Ground-state bootstrap of coupled anharmonic modes

On the whole of ℝ⁴, with ħ = 1, H = ½(p_x² + p_y² + p_z² + p_w²) + V and
  V = 0.5x² + x⁴ − y² + 0.25y⁴ + 2z² + 0.25z⁴ − 0.5w² + w⁴ − xw² + 2z²w² − 0.5xyzw.
Bound the ground energy E₀ on both sides.

Bounds, including derived ones, are rounded outwards (lower ones down, upper ones up). Widths and growth factors come from the printed numbers.

The ground state is invariant under (z, w) → (−z, −w) and (y, w) → (−y, −w). The partial derivatives of V are
  V_x = 4x³ − 0.5yzw − w² + x
  V_y = −0.5xzw + y³ − 2y
  V_z = −0.5xyw + z³ + 4zw² + 4z
  V_w = −0.5xyz + 4z²w + 4w³ − 2xw − w
Stationarity, ⟨[H, O]⟩ = 0, gives
  O = xp_x: ⟨p_x²⟩ = 4⟨x⁴⟩ − 0.5⟨xyzw⟩ − ⟨xw²⟩ + ⟨x²⟩
  O = yp_y: ⟨p_y²⟩ = −0.5⟨xyzw⟩ + ⟨y⁴⟩ − 2⟨y²⟩
  O = zp_z: ⟨p_z²⟩ = −0.5⟨xyzw⟩ + ⟨z⁴⟩ + 4⟨z²w²⟩ + 4⟨z²⟩
  O = wp_w: ⟨p_w²⟩ = −0.5⟨xyzw⟩ + 4⟨z²w²⟩ + 4⟨w⁴⟩ − 2⟨xw²⟩ − ⟨w²⟩
  O = p_x: 4⟨x³⟩ − 0.5⟨yzw⟩ − ⟨w²⟩ + ⟨x⟩ = 0
So E₀ = ⟨ε⟩, with ε = 3x⁴ − 1.5xyzw + 0.75y⁴ + 0.75z⁴ + 6z²w² + 3w⁴ − 2.5xw² + x² − 2y² + 4z² − w².

Every state has ⟨O†O⟩ ≥ 0, and the ground state also has ⟨O†[H, O]⟩ ≥ 0, as O cannot lower its energy. For O = ∂_x + W, with a polynomial W, these are ⟨P⟩ ≥ 0 and ⟨N⟩ ≥ 0, where
  P = xV_x + W² − W_x, N = ½V_xx − 2WV_x + 0.5|∇W|², and likewise in the other variables.

From below:
  O = ∂_x + 0.1 + 1.4x + 0.3x² − 0.3z² − 0.7w²: P₁ = 4.09x⁴ − 0.18x²z² − 0.42x²w² − 0.5xyzw + 0.09z⁴ + 0.42z²w² + 0.49w⁴ + 0.84x³ − 0.84xz² − 2.96xw² + 3.02x² − 0.06z² − 0.14w² − 0.32x − 1.39
  O = ∂_y + 0.2y + 0.1zw: P₂ = −0.5xyzw + y⁴ + 0.01z²w² + 0.04yzw − 1.96y² − 0.2
  O = ∂_z + 2.3z + 0.2xz: P₃ = 0.04x²z² − 0.5xyzw + z⁴ + 4z²w² + 0.92xz² + 9.29z² − 0.2x − 2.3
  O = ∂_w + 1.1w: P₄ = −0.5xyzw + 4z²w² + 4w⁴ − 2xw² + 0.21w² − 1.1
  ε − 0.5P₁ − 0.5P₂ − 0.5P₃ − 0.5P₄ = 0.955x⁴ + 0.07x²z² + 0.21x²w² − 0.5xyzw + 0.25y⁴ + 0.205z⁴ + 1.785z²w² + 0.755w⁴ − 0.42x³ − 0.04xz² − 0.02xw² − 0.02yzw − 0.51x² − 1.02y² − 0.615z² − 1.035w² + 0.26x + 2.495
This equals 0.8 + Σ vᵀGv, where the positive pivots of G's Gaussian elimination show that it is a sum of squares:
  v = (w², z², y², x², x, 1), G = [0.755, 0.3425, −0.0195, 0.105, −0.01, −0.5175; 0.3425, 0.205, 0, 0.035, −0.02, −0.31035; −0.0195, 0, 0.25, −0.033, 0, −0.51; 0.105, 0.035, −0.033, 0.955, −0.21, −0.31; −0.01, −0.02, 0, −0.21, 0.11, 0.13; −0.5175, −0.31035, −0.51, −0.31, 0.13, 1.695], pivots ≈ 0.76, 0.050, 0.25, 0.93, 0.057, 0.051
  v = (zw, xy), G = [1.1, −0.25; −0.25, 0.066], pivots ≈ 1.1, 0.0092
  v = (yw, z), G = [0.039, −0.01; −0.01, 0.0057], pivots ≈ 0.039, 0.0031
Hence E₀ ≥ 0.8.

From above:
  O = ∂_x + 2.8x: N₅ = −22.4x⁴ + 2.8xyzw + 5.6xw² + 0.4x² + 4.42
  O = ∂_y + 1.2y: N₆ = 1.2xyzw − 2.4y⁴ + 6.3y² − 0.28
  O = ∂_z + 2.8z: N₇ = 2.8xyzw − 5.6z⁴ − 22.4z²w² − 20.9z² + 2w² + 5.92
  O = ∂_w + 3w: N₈ = 3xyzw − 24z²w² − 24w⁴ + 12xw² + 2z² + 12w² − x + 4
  −ε − 0.178N₅ − 0.313N₆ − 0.178N₇ − 0.155N₈ + 0.037V_x = 0.9872x⁴ − 0.3374xyzw + 0.0012y⁴ + 0.2468z⁴ + 1.7072z²w² + 0.72w⁴ + 0.148x³ − 0.3568xw² − 0.0185yzw − 1.0712x² + 0.0281y² − 0.5898z² − 1.253w² + 0.192x − 2.37288
This equals −3.3 + Σ vᵀGv:
  v = (w², z², y², x², x, 1), G = [0.72, 0.3036, −0.0045, 0, −0.1784, −0.6265; 0.3036, 0.2468, 0, 0, 0, −0.3019; −0.0045, 0, 0.0012, −0.0185, 0, 0.01405; 0, 0, −0.0185, 0.9872, 0.074, −0.59; −0.1784, 0, 0, 0.074, 0.1088, 0.096; −0.6265, −0.3019, 0.01405, −0.59, 0.096, 0.92712], pivots ≈ 0.72, 0.12, 0.0011, 0.69, 0.010, 0.010
  v = (zw, xy), G = [1.1, −0.1687; −0.1687, 0.037], pivots ≈ 1.1, 0.011
  v = (yw, z), G = [0.009, −0.00925; −0.00925, 0.014], pivots ≈ 0.0090, 0.0045
Hence E₀ ≤ 3.3.

Give weight 1 to x, y, z and w and weight 2 to each momentum. Both conditions, for all O up to a total weight, and stationarity, for products of two such O, form a semidefinite program in the moments. Its least and greatest ⟨H⟩ bound E₀, and its duals are checked exactly. The width between the bounds is relative to the zero-point energy, E₀ − min V ≈ 3.28.

constraints | free moments | lower | upper | width | seconds
⟨V⟩ with position moments only | 21 | −1.1086 | none | — | 0.03
weight 2, without ⟨O†[H, O]⟩ ≥ 0 | 20 | 1.02 | none | — | 0.06
weight 2 (19 operators) | 30 | 1.02 | 3.17 | 0.66 | 0.09
weight 3 (55 operators) | 110 | 2.120 | 2.41 | 0.088 | 1
weight 4 (140 operators) | 274 | 2.1719 | 2.265 | 0.028 | 25

Trial states give E₀ ≤ 2.186 (Hartree product) and E₀ ≤ 2.1730 (15 oscillator states a variable).

With constraints left out at weight 3, each bound's distance from the opposite end of the best interval, [2.1719, 2.1730], grows by the factor in brackets:

restriction | lower | upper
momenta appear in no product | 2.086 (×1.6) | 2.99 (×3.4)
no O above weight 2 mixes variables | 1.92 (×4.8) | 2.57 (×1.7)
no O above weight 2 mixes three variables | 2.116 (×1.1) | 2.42 (×1.0)
⟨O†O⟩ only without momenta | −0.19 (×45) | 2.96 (×3.3)
no O of weight 3 acts on w | 1.80 (×7.0) | 2.87 (×2.9)

The same constraints bound other means. The further columns are uncertified.

mean of | certified at weight 3 | a loose optimum at weight 2, without ⟨O†[H, O]⟩ ≥ 0 | Hartree product state
x | [0.070, 0.093] | 0.092 | 0.079
x² | [0.256, 0.271] | 0.35 | 0.26
y² | [0.79, 1.64] | 2.10 | 1.21
z² | [0.2067, 0.2116] | 0.22 | 0.21
w² | [0.288, 0.319] | 0.47 | 0.30
x²y² | [0.20, 0.48] | 0.73 | 0.32
z²w² | [0.0548, 0.0646] | 0.043 | 0.062
y²w² | [0.22, 0.58] | 0.99 | 0.36
x⁴ | [0.189, 0.201] | 0.13 | 0.19

The covariance of x² and y² is in [−0.25, 0.28], which leaves its sign open. O = y + 0.02xzw has zero mean, ⟨O[H, O]⟩ ≤ 0.5001 and ⟨O²⟩ ≥ 0.7976, so E₁ − E₀ ≤ 0.628 (diagonalization gives 0.347). The harmonic approximation min V + ½Σω, with min V ≈ −1.109 and ω ≈ 1.10, 2.00, 2.01, 2.38, gives 2.636, which is provably too high.